A ring of 20 squares around 1/3 of a flux quantum

· A B · · C ·
· D E F G H ·
· I J ○ ○ K L
M N ○ ○ O P ·
· Q R S T · ·

A flux f = 1/3 threads the hole ○, and the lettered unit squares are field-free, with Neumann walls. Bound the lowest eigenvalue λ₁ of the continuum magnetic Laplacian.

Bounds, including those on the difference between two levels, are rounded outwards (lower ones down, upper ones up). Gaps and that difference come from the printed bounds.

For an upper bound, let ψ have constant modulus, and let its phase change only across the strips from the hole to the outside: F, G, R and S of length 1; IJ, KL, MN, OP and OT of length 2; BEJ of length 3. They cross at right angles in J and O, and add like resistors, to Σ1/length = 41/6, so λ₁ ≤ (2π/3)²/(20×41/6) ≤ 0.0321.

From below, split ψ into its means on the squares and a remainder, which costs at least π². That gives 1/λ₁ ≤ 1/a + 1/π², where a is the lowest level of the squares' graph Laplacian, with the phase 2π/3 on QR. Less 0.0164, that matrix has these Gaussian pivots:

square | neighbours | diagonal | pivot
A | B D | 1.9836 | 1.984
B | A E | 1.9836 | 1.479
C | H | 0.9836 | 0.984
D | A E I | 2.9836 | 2.308
E | B D F J | 3.9836 | 2.529
F | E G | 1.9836 | 1.588
G | F H | 1.9836 | 1.354
H | C G K | 2.9836 | 1.228
I | D J N | 2.9836 | 2.359
J | E I | 1.9836 | 0.667
K | H L P | 2.9836 | 2.107
L | K | 0.9836 | 0.509
M | N | 0.9836 | 0.984
N | I M Q | 2.9836 | 1.028
O | P T | 1.9836 | 1.984
P | K O | 1.9836 | 0.528
Q | N R | 1.9836 | 0.948
R | Q S | 1.9836 | 0.928
S | R T | 1.9836 | 0.906
T | O S | 1.9836 | 0.0016

All 20 are positive, so a > 0.0164 and λ₁ ≥ 0.0163. On Crouzeix–Raviart triangles of diameter h:

h | edges | Liu's bound | linear Ritz | gap/Ritz | time
1 | 138 | 0.0187 | 0.0244 | 23% | 20 ms
1/2 | 516 | 0.0200 | 0.0224 | 11% | 40 ms
1/4 | 1992 | 0.02070 | 0.02162 | 4.3% | 70 ms
1/8 | 7824 | 0.02096 | 0.02133 | 1.7% | 0.4 s

Given Liu's bound on a higher level, Lehmann–Goerisch with quartic elements encloses two.

f | graph bound | given | λ₁ | λ₂ | strips' bound
1/10 | 0.00151 | λ₃ ≥ 0.244 | 0.001949 to 0.001950 | 0.1411 to 0.1412 | 3π²/10250 ≤ 0.00289
1/5 | 0.00604 | λ₃ ≥ 0.271 | 0.007753 to 0.007754 | 0.1184 to 0.1185 | 6π²/5125 ≤ 0.0116
3/10 | 0.0133 | λ₃ ≥ 0.301 | 0.01723 to 0.01725 | 0.09415 to 0.09416 | 27π²/10250 ≤ 0.0260
1/3 | 0.0163 | λ₃ ≥ 0.31 | 0.02114 to 0.02115 | 0.08641 to 0.08643 | 2π²/615 ≤ 0.0321
2/5 | 0.0229 | λ₃ ≥ 0.326 | 0.02977 to 0.02978 | 0.07209 to 0.07211 | 24π²/5125 ≤ 0.0463
9/20 | 0.0278 | λ₃ ≥ 0.334 | 0.03621 to 0.03622 | 0.06322 to 0.06323 | 243π²/41000 ≤ 0.0585
1/2 | 0.0302 | λ₃ ≥ 0.337 | 0.03965 to 0.03966 | 0.05896 to 0.05897 | 3π²/410 ≤ 0.0723

At f = 1/2 they avoid crossing by 0.0193 to 0.0194, and the lower quartic state has these probabilities, in percent and uncertified:

   ·  9.5  9.3    ·    ·  5.0    ·
   ·  8.9  8.7  7.6  5.8  4.4    ·
   ·  7.8  8.2    ○    ○  2.6  2.7
 6.1  5.7    ○    ○  0.4  1.2    ·
   ·  3.8  1.9  0.4 <0.1    ·    ·